Band bottom of a tetragonal array of quantum dots with space group P4/nmm

A particle in the infinite continuum has H = −∇²/(4π²) + V. The cell is spanned by perpendicular vectors of lengths 1, 1 and 0.8. With centres in fractional coordinates, V = −1 in balls of radius 0.1 centred at (0, 1/4, 0.7), (0, 3/4, 0.3), (1/4, 0, 0.7), (1/4, 1/2, 0.7), (1/2, 1/4, 0.7), (1/2, 3/4, 0.3), (3/4, 0, 0.3) and (3/4, 1/2, 0.3); and V = 0 elsewhere. Bound its least energy E₀.

Bounds are rounded outwards (lower ones down, upper ones up), and each term in a sum's upper bound is rounded up. Percentage widths come from the printed numbers.

The balls fill f = 8×(4π/3)×0.1³/0.8 ≈ 0.041888 of the cell. So ⟨V⟩ ≈ −0.041888, its variance is σ² ≈ 0.040133, and −1 ≤ E₀ ≤ −0.04188. Wave vectors are listed in the reciprocal basis, so exp(2πi G·r) is periodic for integers G = (h, j, l), and |G|² = h² + j² + 1.5625l². The ground state is periodic, and every wave but the constant has kinetic energy t = |G|² ≥ 1. Temple's bound is ⟨V⟩ − σ²/(1 − 1 − ⟨V⟩) ≥ −1.000, no better than min V. Capping all those t at 1 lowers H to 1 + V minus the projector on the constant. So E is a lower bound if 1 + V − E is positive, with harmonic mean at least 1. At E = −0.20467 that mean is 1/(0.041888/0.20467 + 0.958112/1.20467) ≈ 1.000007.

The Fourier coefficients are V(G) = V f F S, where F = 3(sin x − x cos x)/x³ at x = 2π|G| × radius, and S is the mean of exp(−2πi G·r) over the centres. Let w sum |V(G)|² over a set of equivalent G, so that by Parseval the w total σ². Among the first shells, it vanishes for (1, 0, 0), (1, 1, 0), (1, 1, 1), (2, 0, 0), (2, 1, 0) and (2, 0, 1). Off the constant, H ≥ t − 1, so by the Schur complement any E below 0 with Σ w/(t − 1 − E) ≤ ⟨V⟩ − E is a lower bound. Try E = −0.05101, with F and w calculated from unrounded values:

G | count | t | x | F | S | w | w/(t − 0.94899) ≤
(0, 0, 1) | 2 | 1.5625 | 0.79 | 0.940 | −0.309 | 0.000296 | 0.000483
(1, 0, 1) | 8 | 2.5625 | 1.01 | 0.902 | 0.476 | 0.002585 | 0.001603

The remaining 0.037252, or 93% of σ², has t ≥ 6.25 and adds at most 0.007028. The total, 0.009114, is under ⟨V⟩ − E ≥ 0.009122, so E₀ ≥ −0.05101, which beats −0.20467.

In real space, cut out a ball of radius 0.176 around each dot, with a free (Neumann) wall, which can only lower the energy. These don't overlap, and H ≥ 0 between them. At E = −0.19062 the radial solution sin(qr)/r has q ≈ 5.6527, no node, and u′/u ≈ −1.0885 at r = 0.1. The outer solution, with decay rate 2.7432 and no slope at the wall, has the lower value −1.0887 there. Joined, they make a positive u with Hu ≥ Eu, so E₀ ≥ −0.19062, which is no better than −0.05101.

Now keep all waves below t = Λ, and write [g] for a function's matrix in them. Schur's bound subtracts ([V²] − [V]²)/(Λ − 1 − E) from [V]. Capping the kinetic energy at Λ replaces [V] by [1/(Λ + V − E)]⁻¹ − Λ + E, since a positive g is at least [1/g]⁻¹. Either way, E is a lower bound if t plus that matrix has no eigenvalue below E.

waves | Λ | Ritz (upper) | Schur | capped | width/(⟨V⟩ − E₀) | time
1 | 1 | −0.04 | −0.23 | −0.21 | 4259% | 9 ms
19 | 3.56 | −0.043 | −0.059 | −0.058 | 376% | 14 ms
47 | 6.25 | −0.0431 | −0.0506 | −0.0505 | 185% | 18 ms
153 | 13 | −0.0448 | −0.0473 | −0.0472 | 60% | 0.1 s
395 | 24.25 | −0.04574 | −0.04637 | −0.04636 | 16% | 0.9 s
1011 | 45 | −0.04588 | −0.04612 | −0.04612 | 6.0% | 8.0 s

So −0.04612 ≤ E₀ ≤ −0.04588. The table's percentages take ⟨V⟩ − E₀ as 0.003992. From 153 waves on, the width falls about as Λ^−1.9. The Ritz state has kinetic energy 0.0044, and 5.0% of its weight in the balls, which fill 4.2%.

Second-order perturbation theory has Σw/t ≈ 0.000189 + 0.001009, plus at most 0.005961. Its energy, in [−0.04905, −0.04308], isn't placed on either side of E₀ by these bounds.

At other strengths:

V scaled by | ⟨V⟩ | capped, one wave | E₀ from 395 waves
−1 | 0.04189 | 0.02116 | [0.03815, 0.03860]
0.25 | −0.01047 | −0.01372 | [−0.010732, −0.010698]
1 | −0.04189 | −0.20467 | [−0.04636, −0.04574]
4 | −0.16755 | −3.05485 | [−0.267, −0.248]